Is there a gap in a qubit chain with the moves 010 ↔ 100 and 011 ↔ 101?

Each site of an infinite chain has the states |0⟩, |1⟩, and H = Σhᵢ, where hᵢ acts on 3 consecutive sites as P₁ + P₂ + P₃, with orthogonal projectors on
P₁: 2|010⟩ − |100⟩
P₂: |011⟩ − 2|101⟩
P₃: the span of |001⟩, |111⟩
Bound Δ, the infimum of the positive spectrum over all finite defects and domain walls between zero-energy states.

All bounds are rounded outwards (lower ones down, upper ones up). The percentage width comes from the printed bounds, as does the percentage after “at least”, which is rounded down.

The moves conserve the count N(1). Up to period 3, the repeating pattern on which no term acts is 0.

Upper bounds. H maps a finite defect in such patterns only to other shapes and positions of it, and any positive level among these is at least Δ (z is the Bloch phase per step, tried at ±1). A search of hundreds of defects for low levels gave these examples:
- …000 1 000… only hops, in steps of 1. On it 5H = 10 − 2z − 2z⁻¹. At z = 1 this is 6/5.
- …000 11 000… reaches more than 1000 shapes. Keeping 3, 10, 40, 200, 1000 of them, always adding the narrowest neighbour (widths up to 4, 11, 41, 201, 1001), and minimizing ⟨H²⟩/⟨H⟩, which ignores zero modes, gives Δ ≤ 1.1216, 1.11470, 1.11470, 1.11470, 1.11470, the last at z = 1.

On 4 sites, h₁+h₂ splits the strings on which it acts into connected classes:
0001 (and 1 more with this spectrum): 1
0010 0100 1000: [[9,−2,0], [−2,5,−2], [0,−2,1]]/5, characteristic polynomial (x − 1)(25x² − 50x + 1), eigenvalues (5 − 2√6)/5, 1, (5 + 2√6)/5
0011 0101 1001: [[6,−2,0], [−2,8,−2], [0,−2,6]]/5, eigenvalues 4/5, 6/5, 2
0110 1010 1100: [[1,−2,0], [−2,8,−2], [0,−2,1]]/5, eigenvalues 0, 1/5, 9/5
0111 1011 1101: [[6,−2,0], [−2,5,−2], [0,−2,4]]/5, eigenvalues 2/5, 1, 8/5
1111: 2

On 5 sites, h₁+h₂+h₃ has these classes:
00001: 1
00010 00100 01000 10000: [[9,−2,0,0], [−2,10,−2,0], [0,−2,5,−2], [0,0,−2,1]]/5, characteristic polynomial (x − 1)(25x³ − 100x² + 97x − 2), eigenvalues 0.0211, 1, 1.59, 2.39
00011 00101 01001 10001: [[6,−2,0,0], [−2,13,−2,0], [0,−2,10,−2], [0,0,−2,6]]/5, characteristic polynomial (x − 1)(x − 2)(5x² − 20x + 16), eigenvalues 1, (10 − 2√5)/5, 2, (10 + 2√5)/5
00110 01010 01100 10010 10100 11000: [[6,−2,0,0,0,0], [−2,12,−2,−2,0,0], [0,−2,2,0,−2,0], [0,−2,0,10,−2,0], [0,0,−2,−2,9,−2], [0,0,0,0,−2,1]]/5, eigenvalues 0.0471, 0.268, 1.08, 1.59, …
00111 01011 01101 10011 10101 11001: [[11,−2,0,0,0,0], [−2,9,−2,−2,0,0], [0,−2,5,0,−2,0], [0,−2,0,7,−2,0], [0,0,−2,−2,12,−2], [0,0,0,0,−2,6]]/5, eigenvalues 0.621, 1.10, 1.24, 1.78, …
01110 10110 11010 11100: [[6,−2,0,0], [−2,5,−2,0], [0,−2,8,−2], [0,0,−2,6]]/5, characteristic polynomial (x − 1)(x − 2)(5x² − 10x + 4), eigenvalues (5 − √5)/5, 1, (5 + √5)/5, 2
01111 10111 11011 11101: [[11,−2,0,0], [−2,10,−2,0], [0,−2,5,−2], [0,0,−2,9]]/5, characteristic polynomial (x − 2)(25x³ − 125x² + 187x − 79), eigenvalues 0.716, 1.72, 2, 2.56
11110: 2
11111: 3

A short certificate, checked exactly, is M = −0.03{h₁,h₂} + 0.25{h₂,h₃} + 0.78{h₃,h₄} + 0.2{h₁,h₃} + 0.8{h₂,h₄} + {h₁,h₄} + ΣᵢΣ_P aᵢ(P) Pᵢ ≥ 0, where h = ΣP:
projector | a₁, a₂, a₃, a₄ | 1 − Σa
P₁ | 0.15, 0.05, 0.5, −0.67 | 0.97
P₂ | 0.2, 0.5, 0.2, −0.87 | 0.97
P₃ | 0.04, −0.01, −0.01, 0.01 | 0.97
The anticommutators have total weight 1 at each distance up to 3, as in H², and farther terms commute and have products ≥ 0. So the translates of M add up to at most H² − 0.97H, and Δ ≥ 0.97.

Lower bounds. Let εₘ be the least nonzero level of m consecutive terms with open ends. Terms more than 2 apart commute, so their products are ≥ 0, and ‖h‖ ≤ 1. Squaring the block and adding its translates, as Knabe did, then gives Δ ≥ (mεₘ − 2²)/(m − 2), which no length below makes positive. More flexibly, a semidefinite program makes Σᵢⱼhᵢhⱼ/(m − |i − j|) − γΣhᵢ/m + Y⊗1 − 1⊗Y ≥ 0 on the block, where Y acts on the excited states of m − 1 terms, within each class of strings that they connect. Over all translates Y cancels and only distant products are missing, so H² ≥ γH and Δ ≥ γ.
m | largest matrix | εₘ ≥ | in the class of | unknowns in Y | γ | seconds
3 | 6 | 0.0210 | 00010 | 24 | 0.116 | 0.06
4 | 10 | 0.0211 | 000010 | 85 | 1.102 | 0.08
5 | 20 | 0.0211 | 0000010 | 283 | 1.1131 | 0.1
6 | 35 | 0.0211 | 00000010 | 987 | 1.11448 | 0.6
7 | 70 | 0.0211 | 000000010 | 3559 | 1.11465 | 10
8 | 126 | 0.0211 | 0000000010 | – | not run | 0.1
9 | 252 | 0.0211 | 00000000010 | – | not run | 0.3

What mattered at m = 6. Each version of that inequality is limited by a worst block state (uncertified), whose products at distance 0, 1, … add up to about the best γ, in units of its energy. With Y = 0 it has 14, 35, 49, 2, <1, ≈0% of its energy on successive terms, whereas Y forces equal shares.
version | % of its energy in the leading parts of h | products by distance | γ
Y = 0 | P₁: 66, P₂: 17, P₃: 17 | 1.000, −1.016, −0.169, 0.026, 0.001, ≈0 | none
no products beyond distance 2 | P₂: 64, P₃: 28, P₁: 8 | 1.000, −0.191, 0.066 | 0.874
full | P₃: 91, P₁: 8, P₂: 1 | 1.000, 0.165, −0.108, 0.049, 0.008, 0.001 | 1.11448

So 1.11465 ≤ Δ ≤ 1.11470, a width of 0.0045% of the upper bound. The level ε₉ ≤ 0.0212, with 44, 54, 2, <1, ≈0, ≈0, ≈0, ≈0, ≈0% of its energy on successive terms, lies at least 98% below Δ: the ends put it inside the bulk gap.